Torsional levels of 2,6-difluorophenol

Let φ be the C–C–O–H dihedral angle of 2,6-difluorophenol (SMILES Oc1c(F)cccc1F). In cm⁻¹, on 2π-periodic functions,

H = −F d²/dφ² + V, F = 20.6, V = 752 − 757 cos 2φ + 5 cos 4φ.

V was fitted to MP2/def2-TZVP energies along a relaxed scan (rms error 1 cm⁻¹), and F to the inverse reduced moment of inertia; the rounded numbers define H. Let E₀ < E₁ < … be the levels whose states are even in φ and have period π. Bound the ground level E₀ and the spacings above it, and find what they prove about the shape of 2,6-difluorophenol. All claims are about this model, not about experiment.

Bounds, including derived ones, the tabulated min U and any figure marked "at least", are rounded outwards (lower ones down, upper ones up). Percentages come from the printed numbers.

Between 0° and 90°, V peaks at 90° (1514.0). The well at 0° has V = 0.00 and V″ = 2948.0, so its harmonic quantum is √(2·20.6·2948.0) = 348.51 and its harmonic ground level 174.26.

For any S(φ), Barta's inequality with exp S gives E₀ ≥ min U, where U = V − 20.6(S″ + S′²). A cosine series S makes U a polynomial in cos 2φ, whose minimum is checked by Sturm's theorem.

S = 2 cos 2φ gives U ≈ 587.2 − 592.2 cos 2φ + 169.8 cos 4φ, with the minimum 159.2 at 15°.

S = 2.5692 cos 2φ − 0.13255 cos 4φ gives a U with the minima 168.01 at 0° and 168.01 at 24°.

S = 2.84176 cos 2φ − 0.2406 cos 4φ + 0.01925 cos 6φ gives a U with the minima 169.064 at 10° and 169.069 at 31°.

cosines in S | best min U found | distance to the upper bound 169.328969, relative to the zero-point energy 169 | time
1 | 159.2 | 6.0% | 90 ms
2 | 168.0 | 0.79% | 100 ms
3 | 169.06 | 0.16% | 100 ms
4 | 169.257 | 0.043% | 200 ms
6 | 169.3195 | 0.0056% | 400 ms
8 | 169.3267 | 0.0013% | 600 ms
12 | 169.32864 | 0.00019% | 0.99 s

Excited levels need another argument. Keep cos mφ for even m ≤ M. Within the omitted waves H ≥ 20.6m², and only the first 2 of them couple back, so a finite matrix bounds every level from below. That floor passes E₁ only from m ≈ √(802.3/20.6) = 6.2. The upper ends are Ritz values, and the results after this table use M = 20. Rows that would repeat the one above are left out.

M | E₀ | E₁ | time
8 | [169.321, 169.348] | [801.4, 803.8] | 5 ms
12 | [169.328968, 169.328971] | [802.31866, 802.31916] | 5 ms
16 | [169.328968, 169.328969] | [802.318759, 802.318760] | 5 ms

In this table Barta's bound with 4 cosines is passed at M = 8. The lowest harmonic level, 174.26, is too high by at least 4.9.

With E₁ in [802.318759, 802.318760], the spacing E₁ − E₀ is 632.98 to 632.99. The same truncation works in the other sectors, where the bounds are subtracted before rounding. Among sin mφ with even m, the lowest level is 328.02 to 328.03 above E₀. Among cos mφ with odd m, the lowest level is 0.00016584 to 0.00016585 above E₀. Among sin mφ with odd m, the lowest level is 328.01 to 328.02 above E₀. E₀ is about 1344.7 below the lowest peak, at 90°.

Gaps and ratios use the printed bounds unless stated. Intermediate decimals and uncertified values are each rounded from full precision, but the harmonic levels use the printed ones.